Laser alignment of dimethylgermane at 50 GW/cm²

Treat dimethylgermane (SMILES [CH3][GeH2][CH3]) as a rigid rotor with polarizabilities 9.82, 8.74 and 7.98 Å³ along its principal axes of inertia a, b and c (B3LYP/def2-SVPD), in a linearly polarized, nonresonant laser. With no angular momentum about the polarization, a state is a function of the polarization's direction n = (x, y, z) in that frame. In GHz, with L = −i n×∇ on the unit sphere, rounded rotational constants, a coupling of 0.3163 per Å³·GW/cm² and an isotropic shift dropped,

H = 12.4 L_x² + 5.41 L_y² + 4.16 L_z² − 29.1x² − 12y².

Ignoring nuclear spin, bound the ground level E, the distance δ to the lowest level that is odd under n → −n, and the alignment ⟨x²⟩. All claims are about this model, not about experiment.

Bounds, including derived ones, are rounded outwards (lower ones down, upper ones up). Percentages come from the printed numbers.

Write X = x², Y = y² and Z = z², so that X + Y + Z = 1. Since ‖(iL_x − w·yz)ψ‖² ≥ 0, L_x² ≥ w(Z − Y) − w²YZ for any real w, and cyclically for the other axes. The choices w = (−0.243, 1.573, −1.374) give

12.4 L_x² ≥ −3.0132(Z − Y) − 0.7322076YZ,
5.41 L_y² ≥ 8.50993(X − Z) − 13.38611989ZX,
4.16 L_z² ≥ −5.71584(Y − X) − 7.85356416XY,

so H ≥ U ≈ −14.874X − 14.703Y − 11.523Z − 0.732YZ − 13.386ZX − 7.854XY. A quadratic on a triangle is lowest at a corner, or at a stationary point of an edge or of the inside. The corners give −14.874, −14.703 and −11.523, and the stationary points −16.755 at (0.625, 0, 0.375) and −16.753 at (0.511, 0.489, 0). Hence E ≥ −16.76, where the potential alone gives −29.1.

The table shows what each square is worth, with the other w's optimized again. If the w's add to zero, U is the local energy of the exponential of a quadratic form, as in Barta's method. Slack is the distance to the best upper bound below, −15.598926370, relative to the zero-point energy 13.5.

choice | bound | slack
all three free | −16.76 | 8.6%
sum zero: (−0.228, 1.6, −1.372) | −16.77 | 8.7%
without 12.4 L_x² | −17.03 | 11%
without 5.41 L_y² | −19.87 | 32%
without 4.16 L_z² | −18.91 | 25%

Here the third free parameter gains almost nothing over Barta's form.

From above, a constant has energy −41.1/3, so E ≤ −13.70, too high by 14% of the zero-point energy. To converge, keep the spherical harmonics of one parity up to degree J (Ritz's upper bound), and among the rest replace the potential by −29.1. That lowers H and leaves only degree J + 2 coupled, while higher degrees lie above 4.16(J + 4)(J + 5) − 29.1.

J (even, odd) | E | odd level | δ | time
0, 1 | [−16.8, −13.7] | [−11.24, −10.28] | [2.4, 6.6] | 10 ms
2, 3 | [−15.603, −15.573] | [−11.0338, −11.0297] | [4.539, 4.574] | 10 ms
4, 5 | [−15.598930, −15.598878] | [−11.0333885, −11.0333845] | [4.56548, 4.56555] | 20 ms
6, 7 | [−15.598926398, −15.598926370] | [−11.033388230, −11.033388227] | [4.56553, 4.56554] | 30 ms

This passes the three squares at J = 2. Without the laser δ would be 9.57, so it is now 0.48 of that. E is concave in the coefficient 29.1 of −x², with slope −⟨x²⟩. It is at least −15.45125 at 28.8 and −15.74728 at 29.4, and at most −15.59892 midway. So (−15.45125 + 15.59892)/0.3 ≤ ⟨x²⟩ ≤ (−15.59892 + 15.74728)/0.3, and the a axis of dimethylgermane has 0.4922 ≤ ⟨x²⟩ ≤ 0.4946. The last Ritz state has means (0.493, 0.266, 0.241) for (X, Y, Z), uncertified.

Gaps and ratios use the printed bounds unless stated. Intermediate decimals and uncertified values are each rounded from full precision.